An electron in a quarter disc with a harmonic potential and a Neumann wall: local-energy bounds

In effective atomic units, H = −½∇² + 0.00125r² acts in the 2D continuum region r < 10, 0 < φ < π/2, with ∂ψ/∂r = 0 at r = 10 and ψ = 0 on the flat part of the boundary. Bound E, the lowest level with the angular factor sin 2φ, from both sides. Levels are counted within that sector.

Bounds, including intermediate ones, are rounded outwards (lower ones down, upper ones up). Gaps and shortfalls come from the printed numbers.

Since 0.00125r² ≥ 0, and the lowest level without it is at least 0.04664, E ≥ 0.04664.

The angular factor is an eigenfunction of the angular Laplacian with eigenvalue −4. Put r = 10x and write the radial function as r² f(x). On 0 < x < 1,
  Hf = [−x f″ − 5f′ + 25x³ f]/(200x).
The boundary condition is f′(1) = −2f(1). If f > 0 inside, E lies between the extremes of the local energy e = Hf/f (Barta). For e to stay finite, f needs f′(0) = 0.

For f = a₀ + a₁x + a₂x² that means a₁ = 0 and 2a₀ + 3a₁ + 4a₂ = 0, so f = 2 − x². Then e = (12 + 50x² − 25x⁴)/(400 − 200x²), which is least at x = 0 and greatest at x = 1, so 0.03 ≤ E ≤ 0.185.

Degree 3 allows:
  f = 4 − 7x² + 4x³,
  f′ = −14x + 12x²,
  f″ = −14 + 24x,
  200x·Hf = 84x − 84x² + 100x³ − 175x⁵ + 100x⁶,
  e = (84 − 84x + 100x² − 175x⁴ + 100x⁵)/(800 − 1400x² + 800x³).
Expand both polynomials in x^j(1 − x)^(5 − j):
j | numerator | denominator | ratio
0 | 84 | 800 | 0.1050
1 | 336 | 4000 | 0.0840
2 | 604 | 6600 | 0.0915
3 | 636 | 4600 | 0.1383
4 | 209 | 1400 | 0.1493
5 | 25 | 200 | 0.1250
The denominators are positive, so f has no other zero and e is a weighted mean of the ratios. Rows 1 and 4 prove 0.0840 ≤ E ≤ 0.1493. Subdivision sharpens that to 0.0944 ≤ E ≤ 0.1355, with e least near x = 0.22.

Degree 8 does better:
  f = 43 − 90x² − 3x³ + 111x⁴ + 7x⁵ − 136x⁶ + 98x⁷ − 22x⁸,
  f′ = −180x − 9x² + 444x³ + 35x⁴ − 816x⁵ + 686x⁶ − 176x⁷,
  f″ = −180 − 18x + 1332x² + 140x³ − 4080x⁴ + 4116x⁵ − 1232x⁶,
  200x·Hf = 1080x + 63x² − 2477x³ − 315x⁴ + 5910x⁵ − 7621x⁶ + 4887x⁷ + 175x⁸ − 3400x⁹ + 2450x¹⁰ − 550x¹¹,
  e = (1080 + 63x − 2477x² − 315x³ + 5910x⁴ − 7621x⁵ + 4887x⁶ + 175x⁷ − 3400x⁸ + 2450x⁹ − 550x¹⁰)/(8600 − 18000x² − 600x³ + 22200x⁴ + 1400x⁵ − 27200x⁶ + 19600x⁷ − 4400x⁸).
Expand both polynomials in x^j(1 − x)^(10 − j):
j | numerator | denominator | ratio
0 | 1080 | 8600 | 0.12558
1 | 10863 | 86000 | 0.12631
2 | 46690 | 369000 | 0.12653
3 | 111737 | 887400 | 0.12592
4 | 166441 | 1320000 | 0.12609
5 | 162610 | 1281200 | 0.12692
6 | 105755 | 837800 | 0.12623
7 | 46868 | 371800 | 0.12606
8 | 13784 | 108600 | 0.12692
9 | 2424 | 19200 | 0.12625
10 | 202 | 1600 | 0.12625
Rows 0 and 8, rounded outwards, prove 0.12558 ≤ E ≤ 0.12693. Subdivision sharpens that to 0.12558 ≤ E ≤ 0.12643, with e least at x = 0.

The next level in the sector is Δ ≈ 0.150 higher. Polynomials fitted to flatten e about a numerical solution's energy, checked exactly, give:
degree | lower | upper | gap/Δ | seconds
4 | 0.112 | 0.141 | 0.19 | 0.007
6 | 0.1257 | 0.1270 | 0.0087 | 0.009
8 | 0.126353 | 0.126390 | 2.5e-4 | 0.01
10 | 0.1263698 | 0.1263724 | 1.7e-5 | 0.01
13 | 0.126371093 | 0.126371110 | 1.1e-7 | 0.03

At E ≈ 0.12637 the eigenfunction's series begins 1 − 2.11x² + 2.44x⁴, and f/43 begins 1 − 2.09x² − 0.0698x³ + 2.58x⁴ + 0.163x⁵. The printed f of degree 8 has ⟨r⟩ ≈ 7.546, against 7.546 for the eigenfunction (both uncertified). Its bounds are 0.0057 Δ apart, while its mean energy is only 3.5e-8 Δ above E (from unrounded values). The comparison bound falls short of the best upper bound by 0.53 Δ (potential's minimum).

The sector's lowest level of H + gr² is concave in g, with slope ⟨r²⟩. Local-energy bounds put it above 0.12696847 at g = 0.00001, above 0.12577300 at g = −0.00001 and below 0.12637111 at g = 0. The two chords give 59.736 ≤ ⟨r²⟩ ≤ 59.811.